Testing eleven moments of four fermion modes

The c are fermion operators, and n = c†c. Does any state have these means?
  (a) ⟨n₁⟩ = 0.8, ⟨n₂⟩ = 0.9, ⟨n₄⟩ = 0.1, ⟨n₁n₂⟩ = 0.8, ⟨n₁n₄⟩ = 0.05, ⟨n₂n₃⟩ = 0.05, ⟨c†₂c₄⟩ = −0.2, ⟨n₁c†₂c₄⟩ = −0.2, ⟨n₂c†₁c₃⟩ = −0.2, ⟨c†₁c†₂c₄c₃⟩ = 0.2, ⟨c†₁c†₃c₄c₂⟩ = 0.05
  (b) ⟨n₁⟩ = 0.6, ⟨n₂⟩ = 0.28, ⟨n₄⟩ = 0.3, ⟨n₁n₂⟩ = 0, ⟨n₁n₄⟩ = 0.18, ⟨n₂n₃⟩ = 0.18, ⟨c†₂c₄⟩ = −0.04, ⟨n₁c†₂c₄⟩ = −0.1, ⟨n₂c†₁c₃⟩ = −0.1, ⟨c†₁c†₂c₄c₃⟩ = 0.1, ⟨c†₁c†₃c₄c₂⟩ = −0.1
  (c) ⟨n₁⟩ = 0.9, ⟨n₂⟩ = 0.15, ⟨n₄⟩ = 0.85, ⟨n₁n₂⟩ = 0.05, ⟨n₁n₄⟩ = 0.8, ⟨n₂n₃⟩ = 0.05, ⟨c†₂c₄⟩ = 0.2, ⟨n₁c†₂c₄⟩ = 0.2, ⟨n₂c†₁c₃⟩ = 0.05, ⟨c†₁c†₂c₄c₃⟩ = 0, ⟨c†₁c†₃c₄c₂⟩ = 0.05
  (d) ⟨n₁⟩ = 0.92, ⟨n₂⟩ = 1, ⟨n₄⟩ = 0.48, ⟨n₁n₂⟩ = 0.06, ⟨n₁n₄⟩ = 0.2, ⟨n₂n₃⟩ = 0.2, ⟨c†₂c₄⟩ = 0.1, ⟨n₁c†₂c₄⟩ = 0.1, ⟨n₂c†₁c₃⟩ = 0.4, ⟨c†₁c†₂c₄c₃⟩ = −0.42, ⟨c†₁c†₃c₄c₂⟩ = 0.32

(a) For A = x₁·c†₁c₂ + x₂·c†₁c₄ + x₃·c†₃c₂ + x₄·c†₄c₁ with real x, every state has ⟨A†A⟩ = xᵀMx ≥ 0 (the G condition). Here Mᵢⱼ is the real part of ⟨Oᵢ†Oⱼ⟩, for the operators O in A. The given means are real, so the adjoint of each operator has the same mean:
  M₁₁ = ⟨n₂⟩ − ⟨n₁n₂⟩; M₁₂ = ⟨c†₂c₄⟩ − ⟨n₁c†₂c₄⟩; M₁₃ = −⟨n₂c†₁c₃⟩; M₁₄ = 0
  M₂₂ = ⟨n₄⟩ − ⟨n₁n₄⟩; M₂₃ = −⟨c†₁c†₂c₄c₃⟩; M₂₄ = 0
  M₃₃ = ⟨n₂⟩ − ⟨n₂n₃⟩; M₃₄ = −⟨c†₁c†₃c₄c₂⟩
  M₄₄ = ⟨n₁⟩ − ⟨n₁n₄⟩
With the given numbers, M = [[0.1, 0, 0.2, 0], [0, 0.05, −0.2, 0], [0.2, −0.2, 0.85, −0.05], [0, 0, −0.05, 0.75]]. No principal 2 × 2 minor is negative. Completing squares,
  20xᵀMx = 2(x₁ + 2x₃)² + (x₂ − 4x₃)² + (1/15)(−x₃ + 15x₄)² − (106/15)x₃².

The squared forms are independent, so a negative coefficient makes xᵀMx negative for some x, and no state has these means. For example, A = c†₁c₂ − 2c†₁c₄ − c†₃c₂ demands 2⟨n₂⟩ + 4⟨n₄⟩ − 4⟨c†₂c₄⟩ − ⟨n₁n₂⟩ − 4⟨n₁n₄⟩ − ⟨n₂n₃⟩ + 4⟨n₁c†₂c₄⟩ + 2⟨n₂c†₁c₃⟩ − 4⟨c†₁c†₂c₄c₃⟩ ≥ 0, but 2·0.9 + 4·0.1 − 4·(−0.2) − 0.8 − 4·0.05 − 0.05 + 4·(−0.2) + 2·(−0.2) − 4·0.2 = −0.05.

(b) With the given numbers, M = [[0.28, 0.06, 0.1, 0], [0.06, 0.12, −0.1, 0], [0.1, −0.1, 0.1, 0.1], [0, 0, 0.1, 0.42]]. Completing squares,
  50xᵀMx = (1/21)(5x₃ + 21x₄)² + (1/6)(3x₁ + 6x₂ − 5x₃)² + (1/2)(5x₁ + 3x₃)² − (34/7)x₃².

No state has these means: A = c†₁c₂ − c†₁c₄ − 2c†₃c₂ demands 5⟨n₂⟩ + ⟨n₄⟩ − 2⟨c†₂c₄⟩ − ⟨n₁n₂⟩ − ⟨n₁n₄⟩ − 4⟨n₂n₃⟩ + 2⟨n₁c†₂c₄⟩ + 4⟨n₂c†₁c₃⟩ − 4⟨c†₁c†₂c₄c₃⟩ ≥ 0, but 5·0.28 + 0.3 − 2·(−0.04) − 0.18 − 4·0.18 + 2·(−0.1) + 4·(−0.1) − 4·0.1 = −0.12.

(c) With the given numbers, M = [[0.1, 0, −0.05, 0], [0, 0.05, 0, 0], [−0.05, 0, 0.1, −0.05], [0, 0, −0.05, 0.1]]. Completing squares,
  20xᵀMx = x₂² + (1/2)(2x₁ − x₃)² + (1/2)(−x₃ + 2x₄)² + x₃².

No square has a negative coefficient, which proves nothing by itself. But the means are those of |1100⟩ + |1010⟩ + 4|1001⟩ − |0110⟩ + |0101⟩ (created in the order of the modes), of squared norm 20.

(d) With the given numbers, M = [[0.94, 0, −0.4, 0], [0, 0.28, 0.42, 0], [−0.4, 0.42, 0.8, −0.32], [0, 0, −0.32, 0.72]]. Completing squares,
  50xᵀMx = (7/2)(2x₂ + 3x₃)² + (4/9)(−4x₃ + 9x₄)² + (1/18)(−72x₁ + 5x₃)² − 241x₁².

No state has these means: A = c†₁c₂ − 2c†₁c₄ + 2c†₃c₂ + c†₄c₁ demands ⟨n₁⟩ + 5⟨n₂⟩ + 4⟨n₄⟩ − 4⟨c†₂c₄⟩ − ⟨n₁n₂⟩ − 5⟨n₁n₄⟩ − 4⟨n₂n₃⟩ + 4⟨n₁c†₂c₄⟩ − 4⟨n₂c†₁c₃⟩ + 8⟨c†₁c†₂c₄c₃⟩ − 4⟨c†₁c†₃c₄c₂⟩ ≥ 0, but 0.92 + 5 + 4·0.48 − 4·0.1 − 0.06 − 5·0.2 − 4·0.2 + 4·0.1 − 4·0.4 + 8·(−0.42) − 4·0.32 = −0.26.